Is the CCSD density matrix that of any state? Nitrosyl cyanide (NCNO) with its O–N1–C–N2 dihedral at 90°, (6e, 5o)

The model geometry is planar Cs, with these bond lengths in Å: N1–O 1.20; C–N1 1.31; C–N2 1.16. Angles: O–N1–C 130°, N2–C–N1 162°. Dihedral: O–N1–C–N2 180°. From there the two halves turn rigidly about C–N1, until the dihedral O–N1–C–N2 is 90°. H is the Coulomb Hamiltonian of 6 electrons in the 5 natural orbitals of a singlet CASSCF/STO-3G solution, with 11 inner orbitals kept full. This finite model is defined by its integrals in double precision, and its lower bounds say nothing about the continuum.

Orbitals (main atomic weights):
1: mixed; O 2s 35%, N1 2s 25%, O 2p 22%
2: π(C–N); C 2p 45%, N2 2p 33%
3: π(N1–O); O 2p 48%, N1 2p 33%
4: π*(N1–O); O 2p 44%, N1 2p 37%
5: π*(C–N); C 2p 41%, N2 2p 37%

The determinant Φ with occupations |22200⟩ lies at −218.5568 hartree. E is H's lowest singlet eigenvalue, in millihartree (mEh) from there, and −E will be called the correlation energy. Which positivity conditions do the CCSD moments break, and does that take the CCSD energy below E?

Energy bounds are rounded outwards (lower ones down, upper ones up), and the Hartree–Fock, MP2, CCSD and CCSD(T) energies towards E. The bounds' gaps, and the percentages that follow, come from the printed numbers, and are rounded up where marked ≤.

⟨H⟩ is linear in the one- and two-electron density matrices (the moments), so its minimum under conditions that every state obeys is a lower bound, here certified in interval arithmetic. The minimizing moments are called the optimum. With annihilators a, occupations n = a†a and their total N, ⟨B†B⟩ ≥ 0 for any linear combination B of monomials aa (D), a†a† (Q) or a†a (G). For aaa (T1) or a†aa (T2), the three-electron terms cancel in ⟨B†B + BB†⟩ ≥ 0. The moments are spin-invariant, and obey the sum rules ⟨X(N − 6)⟩ = ⟨XS_z⟩ = 0 for X = 1 or a†a.

Full CI (50 singlet functions) gives a state Ψ with the leading weights |22200⟩ 0.879, |22020⟩ 0.062, |21111⟩ 0.022, |20202⟩ 0.013, |21102⟩ 0.0043, |20211⟩ 0.0043. Ψ proves E ≤ −102.415 and is numerically exact, so a lower bound's gap to that is its own slack. MP2, CCSD (iterated from the CISD amplitudes) and CCSD(T) are floating-point values for the same H, on the restricted Hartree–Fock solution that Φ relaxes to. Its HOMO–LUMO gap is 0.57 hartree. In mEh from Φ, it lies at −0.224, MP2 at −56.446, CCSD at −102.090 and CCSD(T) at −102.391.

The CCSD moments are symmetrized matrix elements between its left (Λ) and right states. They obey the sum rules and give its energy, but since the two states differ, squares need not be positive. Like the optima, they are uncertified. In this selection, n with no arrow counts both spins, and S is an orbital's spin.
rounded mean of | Ψ | CCSD | DQG+T1+T2 | DQG
n₁ | 1.994 | 1.995 | 1.994 | 1.994
n₂ | 1.925 | 1.926 | 1.925 | 1.922
n₃ | 1.834 | 1.833 | 1.834 | 1.833
n₄ | 0.173 | 0.173 | 0.173 | 0.174
n₅ | 0.075 | 0.074 | 0.075 | 0.078
a†₄↑a†₄↓a₃↓a₃↑ | −0.239 | −0.241 | −0.239 | −0.245
a†₅↑a†₅↓a₂↓a₂↑ | −0.121 | −0.123 | −0.121 | −0.138
a†₄↑a†₄↓a₂↓a₂↑ | −0.053 | −0.051 | −0.053 | −0.074
S₄·S₅ | −0.020 | −0.020 | −0.020 | −0.013
S₂·S₃ | −0.019 | −0.020 | −0.019 | −0.012

An eigenvalue is the least value of a condition's mean square over B with coefficients of norm 1. For the CCSD moments:
condition | eigenvalue | its operator B
D | −0.00044 | 0.94 a₅↓a₅↑ − 0.21 a₅↓a₄↑ + 0.21 a₅↑a₄↓ − 0.13 a₄↓a₄↑ + …
Q | −0.00044 | 0.85 a†₂↑a†₂↓ − 0.36 a†₂↑a†₃↓ + 0.36 a†₂↓a†₃↑ + 0.12 a†₁↑a†₁↓ + …
G | −0.00062 | 0.38 a†₃↑a₅↑ − 0.38 a†₃↓a₅↓ + 0.36 a†₂↑a₅↑ − 0.36 a†₂↓a₅↓ + 0.34 a†₂↑a₄↑ + …
T1 | −0.00039 | 0.59 a₅↑a₄↓a₁↑ − 0.59 a₅↓a₄↑a₁↑ + 0.49 a₅↓a₅↑a₁↑ + 0.20 a₄↓a₄↑a₁↑ + 0.11 a₃↓a₃↑a₁↑ + …
T2 | −0.0017 | 0.38 n₄↓a₃↑ + 0.35 n₄↑a₃↑ + 0.29 n₅↓a₂↑ + 0.28 n₅↑a₂↑ + 0.27 n₅↑a₃↑ + …

CCSD violates D, for example on orbitals 2 [π(C–N)], 3 [π(N1–O)], 4 [π*(N1–O)] and 5 [π*(C–N)]. Take B₁ = a₃↑a₂↑ and B₂ = a₅↑a₄↑.
rounded mean of | Ψ | CCSD
B₁†B₁ = n₂↑n₃↑ | 0.88252 | 0.88002
B₂†B₂ = n₄↑n₅↑ | 0.00344 | 0.00078
B₁†B₂ = a†₂↑a†₃↑a₅↑a₄↑ | −0.02544 | −0.02683
In the last column the cross term's size exceeds the Cauchy–Schwarz limit √(0.88002×0.00078) = 0.02620. For B = B₁ + 29B₂, ⟨B†B⟩ = 0.88002 + 841×0.00078 − 58×0.02683 = −0.02014, against 2.30004 in Ψ.

CCSD violates Q, for example on orbitals 2 [π(C–N)], 3 [π(N1–O)], 4 [π*(N1–O)] and 5 [π*(C–N)]. Take B₁ = a†₄↑a†₅↑ and B₂ = a†₂↑a†₃↑.
rounded mean of | Ψ | CCSD
B₁†B₁ = (1−n₄↑)(1−n₅↑) = 1 − n₄↑ − n₅↑ + n₄↑n₅↑ | 0.87988 | 0.87729
B₂†B₂ = (1−n₂↑)(1−n₃↑) = 1 − n₂↑ − n₃↑ + n₂↑n₃↑ | 0.00332 | 0.00077
B₁†B₂ = a₅↑a₄↑a†₂↑a†₃↑ = a†₂↑a†₃↑a₅↑a₄↑ | −0.02544 | −0.02683
In the last column the cross term's size exceeds the Cauchy–Schwarz limit √(0.87729×0.00077) = 0.02599. For B = B₁ + 29B₂, ⟨B†B⟩ = 0.87729 + 841×0.00077 − 58×0.02683 = −0.03128, against 2.19648 in Ψ.

CCSD violates T2, for example on orbitals 2 [π(C–N)], 3 [π(N1–O)] and 4 [π*(N1–O)]. Take B₁ = a†₄↓a₃↑a₂↑, B₂ = a†₃↓a₄↑a₂↑, B₃ = a†₂↓a₄↑a₂↑ and B₄ = a†₂↓a₄↑a₃↑ (braces are anticommutators).
rounded mean of | Ψ | CCSD
{B₁†, B₁} = n₂↑n₃↑(1−n₄↓) + (1−n₂↑)(1−n₃↑)n₄↓ = n₄↓ + n₂↑n₃↑ − n₂↑n₄↓ − n₃↑n₄↓ | 0.882122 | 0.876894
{B₂†, B₂} = n₂↑(1−n₃↓)n₄↑ + (1−n₂↑)n₃↓(1−n₄↑) | 0.078556 | 0.082871
{B₃†, B₃} = n₂↑(1−n₂↓)n₄↑ + (1−n₂↑)n₂↓(1−n₄↑) | 0.009920 | 0.010106
{B₄†, B₄} = (1−n₂↓)n₃↑n₄↑ + n₂↓(1−n₃↑)(1−n₄↑) | 0.008341 | 0.007917
{B₁†, B₂} = −[n₂↑ + (1−n₂↑)]a†₃↑a†₃↓a₄↓a₄↑ = −a†₃↑a†₃↓a₄↓a₄↑ | 0.239333 | 0.241462
{B₁†, B₃} = [n₂↑ + (1−n₂↑)]a†₂↓a†₃↑a₄↓a₄↑ = a†₂↓a†₃↑a₄↓a₄↑ | −0.032617 | −0.030170
{B₁†, B₄} = [n₃↑ + (1−n₃↑)]a†₂↑a†₂↓a₄↓a₄↑ = a†₂↑a†₂↓a₄↓a₄↑ | −0.053264 | −0.051361
{B₂†, B₃} = −[n₂↑n₄↑ − (1−n₂↑)(1−n₄↑)]a†₂↓a₃↓ = (1 − n₂↑ − n₄↑)a†₂↓a₃↓ | −0.017849 | −0.017879
{B₂†, B₄} = −[n₄↑ + (1−n₄↑)]a†₂↑a†₂↓a₃↓a₃↑ = −a†₂↑a†₂↓a₃↓a₃↑ | −0.016141 | −0.016781
{B₃†, B₄} = [(1−n₂↓)n₄↑ − n₂↓(1−n₄↑)]a†₂↑a₃↑ = −(n₂↓ − n₄↑)a†₂↑a₃↑ | −0.000540 | −0.000657
For B = 2B₁ − 13B₂ − 18B₃ − 16B₄, the last column gives ⟨B†B + BB†⟩ = 4×0.876894 + 169×0.082871 + 324×0.010106 + 256×0.007917 − 52×0.241462 + 72×0.030170 + 64×0.051361 − 468×0.017879 − 416×0.016781 − 576×0.000657 = −0.009509, against 0.086804 in Ψ.

The lower bounds L are:
conditions | L | gap over −E | seconds
DQ | −133.057 | 30% | 0.02
DQG | −104.591 | 2.1% | 0.04
DQG+T1 | −102.615 | 0.20% | 0.05
DQG+T1+T2 | −102.417 | ≤ 0.0020% | 0.3
Each comes with an identity ⟨H⟩ − L = a sum of squares, which holds for any moments that obey the sum rules. Split by condition, the certificates found give, in mEh:
certificate | moments | D | Q | G | T1 | T2 | rounding | ⟨H⟩ − L
DQ | Ψ | 4.440 | 26.201 | – | – | – | 0.001 | 30.642
DQ | CCSD | 4.648 | 26.319 | – | – | – | 0.000 | 30.967
DQG | Ψ | 0.273 | 0.455 | 1.447 | – | – | 0.001 | 2.176
DQG | CCSD | 0.261 | 0.496 | 1.745 | – | – | −0.001 | 2.501
DQG+T1 | Ψ | 0.008 | 0.025 | 0.085 | 0.080 | – | 0.002 | 0.200
DQG+T1 | CCSD | 0.040 | 0.039 | 0.255 | 0.191 | – | 0.000 | 0.525
DQG+T1+T2 | Ψ | 0.000 | 0.000 | 0.000 | 0.000 | 0.001 | 0.001 | 0.002
DQG+T1+T2 | CCSD | 0.000 | 0.007 | 0.000 | 0.002 | 0.318 | 0.000 | 0.327

CCSD is at least 0.325 mEh above E (about 0.32% of −E), although no state has its moments. CCSD(T) is at least 0.024 mEh above E (about 0.023% of −E). MP2 is at least 45.969 mEh above E (about 45% of −E).